Boundary terms in a cluster bound for the pair-hopping model on a chain with triangles and four sites per cell at n = 1

Spin-½ electrons move on an infinite one-dimensional lattice with sites A, B, C and D in each cell. Each cell's bonds, with the far end's cell offset in brackets, are of three types:
  α: A–B, A–C, B–D, C–D
  β: A–D
  γ: A–D(1)
Coordination numbers are 4 for A and D, and 2 for B and C.

  H = Σ_bonds [−t T_ij − W P_ij] + Σ_sites U d_i,

with T_ij = Σ_σ (c†_iσ c_jσ + h.c.), n_i = n_i↑ + n_i↓, d_i = n_i↑ n_i↓ and P_ij = c†_i↑ c†_i↓ c_j↓ c_j↑ + h.c. Here t = 1, W = 1 and U = 4. There is n = 1 electron per site, and e is the ground-state energy per site.

Take the cluster A0 B0 D0 D1, with sites numbered 1 to 4 in that order. Sites are named by position, so B1 is site B of cell 1. Which equalities between the means of equivalent operators raise its lower bound on e most, starting from equal weights?

Bounds are rounded outwards (lower ones down, upper ones up). Gaps and percentages come from the printed numbers.

Averaging a ground state over the lattice's symmetries keeps its energy and gives equivalent terms equal means. The equivalent sites are A ~ D and B ~ C. So if a cluster operator h has the same total coefficient, for each type of term, as one cell of H − μ Σ n_i, then 4e − 4μ = ⟨h⟩, which is at least the lowest level λ of h over all sectors of particle number and Sᶻ. Each bound has its own best μ, and a cluster's means refer to a mixture of the lowest states of h with the right density. The cluster has the bonds α 12 23, β 13, γ 14. Equal weights give
  h = −2(T_12 + T_23) − (T_13 + T_14) + (8/3)(d_1 + d_3 + d_4) + 8 d_2 − 2(P_12 + P_23) − (P_13 + P_14) − μ[(2/3)(n_1 + n_3 + n_4) + 2 n_2],
and e ≥ −1.2792 at μ ≈ 2.65. The largest sector has 36 states. Some of the means that should agree are (uncertified)
  d_1 0.176, d_3 0.116, d_4 0.275;
  T_12 0.900, T_23 1.649;
  P_12 0.113, P_23 0.260;
  n_1 0.958, n_3 0.866, n_4 1.176.

Upper bounds come from trial states. Uncorrelated sites, filled at random so as to minimize just the on-site terms, have energy 0. A Hartree–Fock state in a doubled cell (local spins up to 0.39, hardly any net spin) gives e ≤ −0.6628. Matrix-product states of bond dimension 16, 40 and 100 give e ≤ −0.7153, −0.7234 and −0.7255. A gap is the distance from a lower bound to −0.7255, relative to the energy 0.7255 gained over the uncorrelated sites.

If operators F and G are equivalent in the lattice, a multiple of F − G may be added to h, and the best one forces ⟨F⟩ = ⟨G⟩. We write S_i for the spin at i, X_ij = Σ_σ (c†_iσ c_jσ + h.c.) n_i,−σ, Y_ij = Σ_σ (c†_iσ c_jσ + h.c.)(n_i,−σ − n_j,−σ)² and S_ij = ½ c†_i σ c_j + h.c. (σ being the Pauli matrices). For the five types of operator whose means disagree most, among simple ones on up to three orbitals, imposing just the most violated relation gives
  n_1 T_23 − n_3 T_12, with mean 0.877: e ≥ −1.2374;
  Y_23 − Y_12, with mean 0.859: e ≥ −1.2300;
  T_23 − T_12, with mean 0.749: e ≥ −1.2318;
  X_23 − X_21, with mean 0.376: e ≥ −1.2419;
  n_4 − n_3, with mean 0.310: e ≥ −1.2480.
Each step below makes such trials and keeps the best, reoptimizing all coefficients. An arrow is a translation, and ~ another symmetry.
step | F | G | their sites | ⟨F⟩, ⟨G⟩ before | both after | lower bound | its rise as a share of the starting gap
1 | Y_23 | Y_12 | B0 D0 ~ A0 B0 | 1.488, 0.629 | 1.091 | −1.2300 | 8.9%
2 | n_4 | n_3 | D1 → D0 | 1.162, 0.904 | 1.017 | −1.2121 | 3.2%
3 | n_3 d_1 | n_1 d_3 | D0 A0 ~ A0 D0 | 0.170, 0.115 | 0.140 | −1.2042 | 1.4%
4 | n_3 | n_1 | D0 ~ A0 | 1.039, 0.922 | 1.001 | −1.1923 | 2.1%
5 | d_1 | d_4 | A0 ~ D1 | 0.180, 0.131 | 0.185 | −1.1784 | 2.5%
6 | d_1 T_23 | d_3 T_12 | A0 B0 D0 ~ D0 A0 B0 | 0.260, 0.243 | 0.253 | −1.1774 | 0.2%
7 | S_1·S_23 | S_3·S_12 | A0 B0 D0 ~ D0 A0 B0 | −0.001, −0.008 | −0.004 | −1.1772 | 0.04%
8 | X_14 | X_41 | A0 D1 ~ D1 A0 | 0.672, 0.667 | 0.670 | −1.1770 | 0.04%

Steps 1, 3, 6, 7 and 8 bring in operators that h did not contain. Rounded to three decimals, the final certificate, at μ = 3.026, adds to h
  0.434(Y_23 − Y_12) + 1.865(n_4 − n_3) + 0.058(n_3 d_1 − n_1 d_3) + 2.087(n_3 − n_1) + 2.003(d_1 − d_4) + 0.674(d_1 T_23 − d_3 T_12) + 0.646(S_1·S_23 − S_3·S_12) + 0.198(X_14 − X_41).
With 0, 1, 2, … electrons the lowest levels are about 0.00, −8.12, −15.26, −16.14, −16.812, −16.49, −15.84, −12.41, −8.21. The proved minimum gives e ≥ [−16.8120 + 3.026 × 4]/4 = −1.1770.

Optimizing the weights of H's terms imposes 6 relations and gives −1.1771. Whole families, with R_kij = c†_k↑ c†_k↓ (c_i↓ c_j↑ + c_j↓ c_i↑) + h.c., add to that:
family | more relations | lower bound | share of that gap closed
+ the families on up to two orbitals together | 12 | −1.1769 | 0.04%
+ the families on up to three orbitals together | 18 | −1.1769 | 0.04%
The families X_ij, n_i d_j, n_i n_j, S_i·S_j, Y_ij, d_i d_j, n_k T_ij, S_k·S_ij, R_kij, d_k T_ij, n_k S_i·S_j and d_k S_i·S_j, with 18 relations in all, gain next to nothing alone and have no row. The last row took <0.1 s from a warm start, and the eight chosen relations reach 99.9% of its gain over their starting point.

The gap 0.4514 of the best bound splits among the terms of H by the difference of their uncertified means:
term | coefficient per site | mean in the bound | in the best trial state | part of the gap
d_i on A and D | 2 | 0.1814 | 0.1610 | −0.041
d_i on B and C | 2 | 0.1833 | 0.0723 | −0.222
T_ij on α bonds | −1 | 1.3347 | 0.7734 | 0.561
P_ij on α bonds | −1 | 0.1881 | 0.0694 | 0.119
T_ij on β bonds | −0.25 | 0.0003 | 0.2587 | −0.065
P_ij on β bonds | −0.25 | 0.0153 | 0.0163 | −0.0003
T_ij on γ bonds | −0.25 | 1.3319 | 1.0173 | 0.079
P_ij on γ bonds | −0.25 | 0.1862 | 0.1049 | 0.020

Result: −1.1769 ≤ e ≤ −0.7255, a gap of 62%. The lower bound comes from adding the families on up to two orbitals together, by a separate certificate that is not shown. The best mean-field energy found, −0.6628, is too high by 0.0627 to 0.5141.